Weighted clusters for the spin-1/2 ring-exchange model on the J₁–J₂–J₃ honeycomb lattice, J = (1, 0.6, 0.3), K = 0.3

Spins 1/2 sit on the infinite J₁–J₂–J₃ honeycomb lattice. Its 2D cell has two sites (A1, A2), and A2(−1,0) is A2 shifted by (−1,0) cells. Each cell's twelve bonds form three symmetry classes:
class 1, J₁ = 1: A1–A2, A1–A2(−1,0), A1–A2(0,−1) (first neighbours, making a connected net)
class 2, J₂ = 0.6: A1–A1(1,0), A1–A1(0,1), A1–A1(1,−1), A2–A2(1,0), A2–A2(0,1), A2–A2(1,−1) (second neighbours, making separate nets)
class 3, J₃ = 0.3: A1–A2(1,−1), A1–A2(−1,1), A1–A2(−1,−1) (third neighbours, making separate nets)
H = Σ J Sᵢ·Sⱼ + K Σ R counts each bond once, with K = 0.3 and ħ = 1. Each cell has a term R on the rings A1–A1(1,−1)–A1(1,0)–A2, A1–A1(1,−1)–A2(1,−1)–A1(1,0), A1–A1(1,0)–A1(1,−1)–A2(0,−1), A1–A2(−1,0)–A2(−1,−1)–A2(0,−1), A1–A2(−1,0)–A2(−1,1)–A2 and A1–A2(0,−1)–A2(1,−1)–A2. It is the cyclic permutation of the four spins plus its inverse. Bound the ground-state energy per site, e.

Bounds are rounded outwards (lower ones down, upper ones up), and a tiny safety margin can shift even round values. Gaps and percentages come from the printed numbers.

Let c₁, c₂, c₃ be the means of ⟨S·S⟩ over each class and r that of ⟨R⟩ over the rings. Then e = 1.5 c₁ + 1.8 c₂ + 0.45 c₃ + 0.9 r. One bond has S·S = −3/4, 1/4 at total spin 0, 1, with levels −0.75, 0.25 in class 1; −0.45, 0.15 in class 2; −0.225, 0.075 in class 3. R lies between −2 and 2. Term by term, e ≥ −(3/2) × 0.75 − 3 × 0.45 − (3/2) × 0.225 − 3 × 0.6 = −4.6125.

Any state bounds e from above. These repeat a unit along the given cell vectors, perhaps with commuting or disjoint gates on top, so that interval arithmetic can evaluate them on the infinite lattice.
optimized unit | repeated by | e ≤
twelve unentangled spins | (3,−3) (1,1) | −0.3959
one 16-site cluster | (3,−2) (1,2) | −0.9323
one 16-site cluster joined by three 4-site gates | (3,−2) (1,2) | −0.9630

For Anderson's cluster bound, spread one cell's total couplings, 3 for c₁, 3.6 for c₂, 0.9 for c₃ and 1.8 for r, over the matching terms in a cluster, to make an operator W. Averaged over its symmetry copies, ⟨W⟩ = 2e in the ground state, so e ≥ λ/2 for its lowest eigenvalue λ. The weights can be tuned, and other terms added with weights that cancel over equivalent places, since neither changes that average. These are six of 50 clusters tried with tuned weights, each the best trade-off of bound and simplicity in its size range, except IV, picked as a weaker contrast:
I, a 6-site simplex: A1, A2, A1(1,0), A2(0,−1), A1(1,−1), A2(1,−1)
II, a triangle with five of its 16 neighbours: A1, A2, A1(1,0), A1(0,1), A2(0,1), A2(−1,1), A2(1,0), A2(−1,0)
III, A1 with ten of its twelve neighbours: A1, A2, A2(−1,0), A2(0,−1), A2(−1,−1), A1(−1,0), A1(0,−1), A1(1,−1), A1(−1,1), A1(1,0), A1(0,1)
IV, a 6-site simplex with six of its 18 neighbours: A1, A2, A1(1,0), A2(0,−1), A1(1,−1), A2(1,−1), A1(0,1), A1(0,−1), A2(1,0), A2(−1,0), A1(2,−1), A2(1,−2)
V, A1 with its twelve neighbours: A1, A2, A2(−1,0), A2(0,−1), A2(1,−1), A2(−1,1), A2(−1,−1), A1(1,0), A1(−1,0), A1(0,1), A1(0,−1), A1(1,−1), A1(−1,1)
VI, a square with twelve of its 24 neighbours: A1, A1(1,0), A2(0,1), A2(−1,1), A2, A1(0,1), A1(1,−1), A2(−1,2), A2(1,0), A2(−1,0), A1(1,1), A1(−1,1), A2(0,−1), A1(0,2), A2(1,−1), A1(−1,2)

The table has certified lower bounds on e, with the number of free weights in brackets. The gap is from a row's best bound to the best trial state's energy, relative to 1.1880, that state's depth below the infinite-temperature energy 0.225.
cluster | sites | bonds by class | equal weights | tuned weights | added pair terms | added four-site terms | gap | seconds
I | 6 | 6+6+3 | −2.3626 | none free | none free | none free | 118% | <0.1
II | 8 | 7+10+4 | −1.8731 | −1.6729 (10) | −1.6729 (11) | −1.5423 (44) | 49% | 0.3
III | 11 | 11+17+7 | −1.7137 | −1.3773 (22) | −1.3681 (29) | not run | 34% | 1
IV | 12 | 12+18+9 | −2.1791 | −1.9092 (3) | none free | −1.5222 (13) | 47% | 0.9
V | 13 | 15+21+9 | −1.4246 | −1.2787 (10) | −1.2761 (13) | −1.1828 (160)* | 19% | 46
VI | 16 | 19+28+12 | −1.4867 | −1.2263 (21) | −1.2231 (32) | not run | 22% | 35
A * marks a search that stopped early. On V, tuned weights close 32% of the gap from −1.4246, added pair terms 0.56% and added four-site terms 20%. The 11 sites of III beat the 12 of IV by 0.1541.

Number the sites of II from 1 to 8. Each row's terms share its weight evenly.
for | terms | equal weight | mean in a ground state of that W | tuned weight
c₁ | 1–2, 2–3 | 6/7 | −0.037 | 1.357
c₁ | 1–8, 3–7 | 6/7 | −0.479 | −0.256
c₁ | 2–4 | 3/7 | −0.284 | 1.095
c₁ | 4–5, 4–6 | 6/7 | −0.193 | 0.804
c₂ | 1–3 | 0.36 | −0.273 | 0.328
c₂ | 1–4, 3–4 | 0.72 | −0.033 | 1.273
c₂ | 2–5, 2–6 | 0.72 | −0.036 | 1.132
c₂ | 2–7, 2–8 | 0.72 | −0.160 | 1.035
c₂ | 5–6 | 0.36 | −0.260 | 0.34
c₂ | 5–7, 6–8 | 0.72 | −0.024 | −0.508
c₃ | 1–6, 3–5 | 0.45 | −0.157 | −0.024
c₃ | 4–7, 4–8 | 0.45 | −0.007 | 0.924
r | 1–8–6–2, 3–2–5–7 | 0.9 | −1.242 | 1.098
r | 4–2–7–5, 4–6–8–2 | 0.9 | −1.612 | 0.702
Equal weights let c₁ be −0.479 on 1–8 but −0.037 on the equivalent 1–2. Tuning gives these two terms the weights −0.13 and 0.68, and both means become −0.106 in a mixture of the tuned W's lowest states. For total Sᶻ = 0, 1, 2, 3, 4, W's lowest levels are −3.3460, −3.3457, −3.0365, −1.3684, 5.4750. With these rounded weights, interval Cholesky factorization proves W ≥ −3.3460, so e ≥ −1.6730. The table's −1.6729 comes from a separate certificate, with the weights tuned to seven decimals.

The best lower bound is the table's entry for V with added four-site terms, whose certificate isn't printed. So −1.1828 ≤ e ≤ −0.9630, which is 0.5671 to 0.7869 below the unentangled state's −0.3959. Diagonalizing 16 sites with periods (3,−2) (1,2) gives an uncertified −1.0750.
uncertified mean | optimum of cluster V | best trial state | difference × coefficient in e
c₁ | −0.2266 | −0.3106 | −0.1260
c₂ | −0.0199 | 0.0786 | 0.1773
c₃ | −0.0360 | −0.0620 | −0.0117
r | −0.8782 | −0.6785 | 0.1797
The last column adds up to 0.2193, which differs from cluster V's gap of 0.2198 as its optimum's means are only approximate.

Retuning cluster V, without added terms, at other values of K gives these bounds, beside its uncertified means:
K | e ≥ | c₁ | c₂ | c₃ | r
−0.3 | −0.9086 | −0.13 | −0.09 | 0.16 | 0.69
−0.1 | −0.5697 | −0.19 | −0.11 | 0.10 | 0.40
0.1 | −0.6983 | −0.19 | −0.06 | −0.04 | −0.94
0.5 | −1.8677 | −0.18 | −0.05 | −0.07 | −0.98
0.7 | −2.4584 | −0.18 | −0.05 | −0.07 | −0.99
1.1 | −3.6413 | −0.18 | −0.05 | −0.07 | −0.99
Used as a trial state at another K, the original ground state has energy e + (3r)(K − 0.3), which can't be below that row's bound. Since e ≤ −0.9630, K = 1.1 gives r ≥ (−3.6413 + 0.9630)/2.4 ≥ −1.116 and K = 0.1 gives r ≤ (−0.6983 + 0.9630)/(−0.6) ≤ −0.441.